Glauber dynamics of the Ising ferromagnet on the kagome lattice

Every site of the kagome lattice (each site has 4 neighbours) has a spin + or −. A configuration's weight has a factor 2 per bond with equal spins. At rate 1 each site is redrawn given the rest. Bound the generator's least nonzero decay rate Δ, for all large periodic systems whose sides are multiples of 6 cells.

All bounds and ranges are rounded outwards (lower limits down, upper ones up).

Dobrushin's bound. A one-site difference between two coupled copies heals at rate 1. It spreads to a neighbour no faster than its influence, the total variation by which it changes that neighbour's law. So Δ ≥ 1 − Σ influence. Throughout, outside neighbours are treated as independent, even if shared or adjacent, which only adds cases. A site's law, as one neighbour (the partner) changes, with one row for each value of its odds:
other neighbours | odds +:− without the partner | P(+) if the partner is +, − | influence
+++ | 8:1 | 16/17, 4/5 | 12/85
++− | 2:1 | 4/5, 1/2 | 3/10
+−− | 1:2 | 1/2, 1/5 | 3/10
−−− | 1:8 | 1/5, 1/17 | 12/85
Here 1 − (4·0.3) is −1/5, so it fails.

Pairs. Minus the generator is a sum H of projectors hₓ = 1 − (conditional average over site x), which commute unless adjacent, so H² ≥ H + Σ{h,h′} over bonds. Also {h,h′} ≥ −c(h + h′), with c the two sites' maximal correlation given the rest. The largest distinct values:
their odds without each other | joint weights | c²
2:1, 2:1 | [[4,1], [1,1]] | 3²/(5·2·5·2) = 9/100
So the largest c equals the largest influence, and this gains nothing on Dobrushin.

Clusters. A semidefinite program shares the products in H² among the bonds and the connected sets of k sites, so that each set's Σb{h,h′} + Σah is ≥ 0 for every boundary. Then Δ ≥ 1 − Σa, summed over the sets that contain a site.
k | shapes | boundary cases | Δ ≥ (each a constant) | Δ ≥ (each a depends on the neighbours) | unknowns in the latter | seconds
2 | 1 | 10 | fails (≈ −0.20) | fails (≈ −0.14) | 8 | 0.01
3 | 2 | 50 | fails (≈ −0.20) | fails (≈ −0.039) | 37 | 0.08
4 | 2 | 136 | fails (≈ −0.099) | fails (≈ −0.024) | 68 | 0.8
5 | 4 | 517 | fails (≈ −0.063) | fails (≈ −0.0035) | 154 | 19

Upper bound. Δ ≤ ⟨H²⟩/⟨H⟩ for any test function. Take Σεₓuₓ, with u = 1, −1 on +, − and ε of one sign. With dₓ = hₓuₓ, the ratio is 1 + 2Σ_bonds Re(ε*ε′)⟨dd′⟩/Σ_sites |ε|²⟨d²⟩. Each average lies between its extremes over all boundary conditions of a surrounding patch:
patch | ⟨d²⟩ | ⟨dd′⟩ | Δ ≤
7 sites (0.01 s) | 0.382 to 0.755 | −0.171 to −0.075 | 0.603
10 sites (0.01 s) | 0.408 to 0.723 | −0.162 to −0.083 | 0.541
14 sites (0.02 s) | 0.442 to 0.673 | −0.157 to −0.091 | 0.460
20 sites (0.3 s) | 0.469 to 0.627 | −0.148 to −0.101 | 0.356
Per cell, the last is 1 + (−12·0.101)/(3·0.627). So Δ ≤ 0.356, and none of these lower bounds is positive.